Testing seven moments of four fermion modes

The c are fermion operators, and n = c†c. Does any state have these means?
  (a) ⟨n₁⟩ = 0.74, ⟨n₃⟩ = 0.06, ⟨n₄⟩ = 0.2, ⟨n₃n₄⟩ = 0, ⟨c†₁c₄⟩ = −0.08, ⟨n₁c†₂c₄⟩ = 0.36, ⟨n₃c†₁c₄⟩ = 0.1
  (b) ⟨n₁⟩ = 0.9, ⟨n₃⟩ = 0.4, ⟨n₄⟩ = 0.3, ⟨n₃n₄⟩ = 0.2, ⟨c†₁c₄⟩ = −0.5, ⟨n₁c†₂c₄⟩ = −0.2, ⟨n₃c†₁c₄⟩ = 0.1
  (c) ⟨n₁⟩ = 0.48, ⟨n₃⟩ = 0.26, ⟨n₄⟩ = 0.8, ⟨n₃n₄⟩ = 0.26, ⟨c†₁c₄⟩ = 0.12, ⟨n₁c†₂c₄⟩ = 0.1, ⟨n₃c†₁c₄⟩ = −0.28
  (d) ⟨n₁⟩ = 0.15, ⟨n₃⟩ = 0.1, ⟨n₄⟩ = 0.85, ⟨n₃n₄⟩ = 0, ⟨c†₁c₄⟩ = −0.2, ⟨n₁c†₂c₄⟩ = 0.05, ⟨n₃c†₁c₄⟩ = 0

(a) For A = x₁·n₁c₄ + x₂·n₃c₁ + x₃·n₄c₁ + x₄·n₄c₂ with real x, every state has ⟨A†A + AA†⟩ = xᵀMx ≥ 0 (the T2 condition). Here Mᵢⱼ is the real part of ⟨Oᵢ†Oⱼ + OⱼOᵢ†⟩, for the operators O in A. The given means are real, so the adjoint of each operator has the same mean:
  M₁₁ = ⟨n₁⟩; M₁₂ = −⟨n₃c†₁c₄⟩; M₁₃ = −⟨c†₁c₄⟩; M₁₄ = −⟨n₁c†₂c₄⟩
  M₂₂ = ⟨n₃⟩; M₂₃ = ⟨n₃n₄⟩; M₂₄ = 0
  M₃₃ = ⟨n₄⟩; M₃₄ = 0
  M₄₄ = ⟨n₄⟩
With the given numbers, M = [[0.74, −0.1, 0.08, −0.36], [−0.1, 0.06, 0, 0], [0.08, 0, 0.2, 0], [−0.36, 0, 0, 0.2]]. No principal 2 × 2 minor is negative. Completing squares,
  50xᵀMx = (1/3)(−5x₁ + 3x₂)² + (2/5)(2x₁ + 5x₃)² + (2/5)(−9x₁ + 5x₄)² − (16/3)x₁².

The squared forms are independent, so a negative coefficient makes xᵀMx negative for some x, and no state has these means. For example, A = n₁c₄ + n₃c₁ + 2n₄c₂ demands ⟨n₁⟩ + ⟨n₃⟩ + 4⟨n₄⟩ − 4⟨n₁c†₂c₄⟩ − 2⟨n₃c†₁c₄⟩ ≥ 0, but 0.74 + 0.06 + 4·0.2 − 4·0.36 − 2·0.1 = −0.04.

(b) With the given numbers, M = [[0.9, −0.1, 0.5, 0.2], [−0.1, 0.4, 0.2, 0], [0.5, 0.2, 0.3, 0], [0.2, 0, 0, 0.3]]. Completing squares,
  10xᵀMx = (1/3)(2x₁ + 3x₄)² + (1/3)(5x₁ + 2x₂ + 3x₃)² + (1/24)(−13x₁ + 8x₂)² − (185/24)x₁².

No state has these means: A = n₁c₄ + n₃c₁ − 2n₄c₁ demands ⟨n₁⟩ + ⟨n₃⟩ + 4⟨n₄⟩ + 4⟨c†₁c₄⟩ − 4⟨n₃n₄⟩ − 2⟨n₃c†₁c₄⟩ ≥ 0, but 0.9 + 0.4 + 4·0.3 + 4·(−0.5) − 4·0.2 − 2·0.1 = −0.5.

(c) With the given numbers, M = [[0.48, 0.28, −0.12, −0.1], [0.28, 0.26, 0.26, 0], [−0.12, 0.26, 0.8, 0], [−0.1, 0, 0, 0.8]]. Completing squares,
  50xᵀMx = (5/8)(−x₁ + 8x₄)² + (1/13)(14x₁ + 13x₂ + 13x₃)² + (1/27)(−20x₁ + 27x₃)² − (18299/2808)x₁².

No state has these means: A = n₁c₄ − 2n₃c₁ + n₄c₁ demands ⟨n₁⟩ + 4⟨n₃⟩ + ⟨n₄⟩ − 2⟨c†₁c₄⟩ − 4⟨n₃n₄⟩ + 4⟨n₃c†₁c₄⟩ ≥ 0, but 0.48 + 4·0.26 + 0.8 − 2·0.12 − 4·0.26 + 4·(−0.28) = −0.08.

(d) With the given numbers, M = [[0.15, 0, 0.2, −0.05], [0, 0.1, 0, 0], [0.2, 0, 0.85, 0], [−0.05, 0, 0, 0.85]]. Completing squares,
  20xᵀMx = 2x₂² + (1/17)(4x₁ + 17x₃)² + (1/17)(−x₁ + 17x₄)² + 2x₁².

No square has a negative coefficient, which proves nothing by itself. But the means are those of |1100⟩ + |1010⟩ + |1001⟩ + |0110⟩ + 4|0101⟩ (created in the order of the modes), of squared norm 20.